O(4) quantum rotors on the tetragonal lattice

Each site of the infinite tetragonal lattice (square layers directly above one another) has a unit vector n with 4 components, whose squared angular momentum L² has levels l(l + 2). A site has 4 in-plane bonds and 2 interlayer bonds.
H = ½ Σ L_i² − 10 Σ_in-plane n_i·n_j − Σ_interlayer n_i·n_j.
Bound the ground-state energy per site, e.

Bounds are rounded outwards (lower ones down, upper ones up). Gaps come from the printed bounds.

Write the coupling as −21n·γn, where the matrix γ has 5/21 on in-plane bonds and 1/42 on interlayer bonds. Then −1 ≤ γ ≤ 1, and dropping L² gives e ≥ −21. Next give each bond the share |γ_ij| of its ends' kinetic energy. Its ground state is rotation invariant, and there it is |γ_ij| times the pendulum L² − 42 cos θ, with cos θ = n_i·n_j, which is tridiagonal on the zonal harmonics C_l, since cos θ C_l = ((l + 2)C_(l+1) + l C_(l−1))/(2l + 2). Its off-diagonal entries are negative, so putting any positive numbers in place of the C_l bounds it by the least ratio of a row's value to its C_l. Successive ratios C_l/C_(l−1) = 0.704, 0.561, 0.451, 0.368, 0.311, 0.336, 1, 1, … give at least −29.59. The shares add up to ½ per site, so e ≥ −14.795.

Completing a square gives L_i² ≥ div F_i − F_i² for any tangent field F_i. For a matrix B = b(γ), let F_i be the part of (Bn)_i tangent to the sphere, and s = n_i·(Bn)_i. Then L_i² ≥ 3(B_ii − s) + s² − (Bn)_i², and s² − 3s ≥ −9/4. What is left of H is a quadratic form in unit vectors, which its extreme eigenvalue bounds, so
e ≥ (3/2) tr b − 9/8 − ½ max(b² + 42γ),
with the trace taken per site and the maximum over −1 ≤ γ ≤ 1. Closed walks, with steps u = 5/21 and v = 1/42, give tr γ² = 4u² + 2v² = 67/294, tr γ⁴ = 36u⁴ + 48u²v² + 6v⁴ ≈ 0.117 and tr γ⁶ = 400u⁶ + 1080u⁴v² + 360u²v⁴ + 20v⁶ ≈ 0.0748, while tr γ = tr γ³ = tr γ⁵ = 0.
b = 5 − 4.2γ has tr b = 5 and b² + 42γ = 25 + 17.64γ² ≤ 42.64, so e ≥ −14.945.
b = 6.41 − 3.91γ − 2.16γ² has tr b ≈ 5.91776 and b² + 42γ = 41.0881 − 8.1262γ − 12.4031γ² + 16.8912γ³ + 4.6656γ⁴ ≤ 42.116, so e ≥ −13.307.
b = 6.48 − 3.24γ − 1.8γ² − 1.24γ³ has tr b ≈ 6.06980 and b² + 42γ = 41.9904 + 0.0096γ − 12.8304γ² − 4.4064γ³ + 11.2752γ⁴ + 4.464γ⁵ + 1.5376γ⁶ ≤ 42.04, so e ≥ −13.041.
The spherical model's b = √(42 − 42γ) has tr b ≥ 6.2442 by Gauss quadrature, so e ≥ −12.759, which is the spin-wave energy less 9/8, but for rounding and the error of that quadrature.

From above, independent rotors with |ψ|² = exp(κ cos θ) have ⟨cos θ⟩ = m(κ) = I₂(κ)/I₁(κ) and energy (3/8)κm − 21m². At κ = 12, m = 0.87785 and e ≤ −12.232. If |ψ|² is the distribution of the directions of correlated Gaussian vectors, the bound is only −10.633.

The table collects the lower bounds, by the degree of b. Gaps to −12.232 are relative to the best trial state's zero-point energy, −12.232 + 21 = 8.768.
method | e ≥ | gap | seconds
single bonds | −14.795 | 29% | –
degree 1 | −14.945 | 31% | 0.006
degree 2 | −13.307 | 12% | 0.02
degree 3 | −13.041 | 9.2% | 0.008
degree 5 | −12.847 | 7.0% | 0.01
degree 8 | −12.781 | 6.3% | 0.06
square root | −12.759 | 6.0% | 0.1
So −12.759 ≤ e ≤ −12.232. Second-order perturbation theory gives −(2 × 100 + 1)/12 ≈ −16.750, below the proved floor. Spin waves give −21 + 3/2 × 6.245 ≈ −11.63, above a trial state.
The structure factor S(k) averages to n² = 1 over the zone. For k ≠ 0, reflection positivity caps each component's susceptibility at 1/ε, with ε = 42(1 − γ(k)), and its double commutator with H is 3/4. So S(k) ≤ ½√(12/ε), whose average is at most ½√12 × 0.183. The rest, at least 0.68, must sit at k = 0, which proves long-range order.

With the coupling scaled, and the better lower bound's gap relative to the size of the upper bound:
factor | e ≥ (bonds) | e ≥ (square root) | e ≤ | state | gap
1/8 | −0.866 | −0.439 | −0.226 | Gaussian | 94%
1/4 | −2.49 | −1.70 | −1.36 | product | 25%
1/2 | −6.31 | −5.01 | −4.58 | product | 9.4%
2 | −32.97 | −29.88 | −29.19 | product | 2.4%
4 | −70.94 | −66.40 | −65.50 | product | 1.4%
16 | −309.54 | −299.66 | −298.05 | product | 0.54%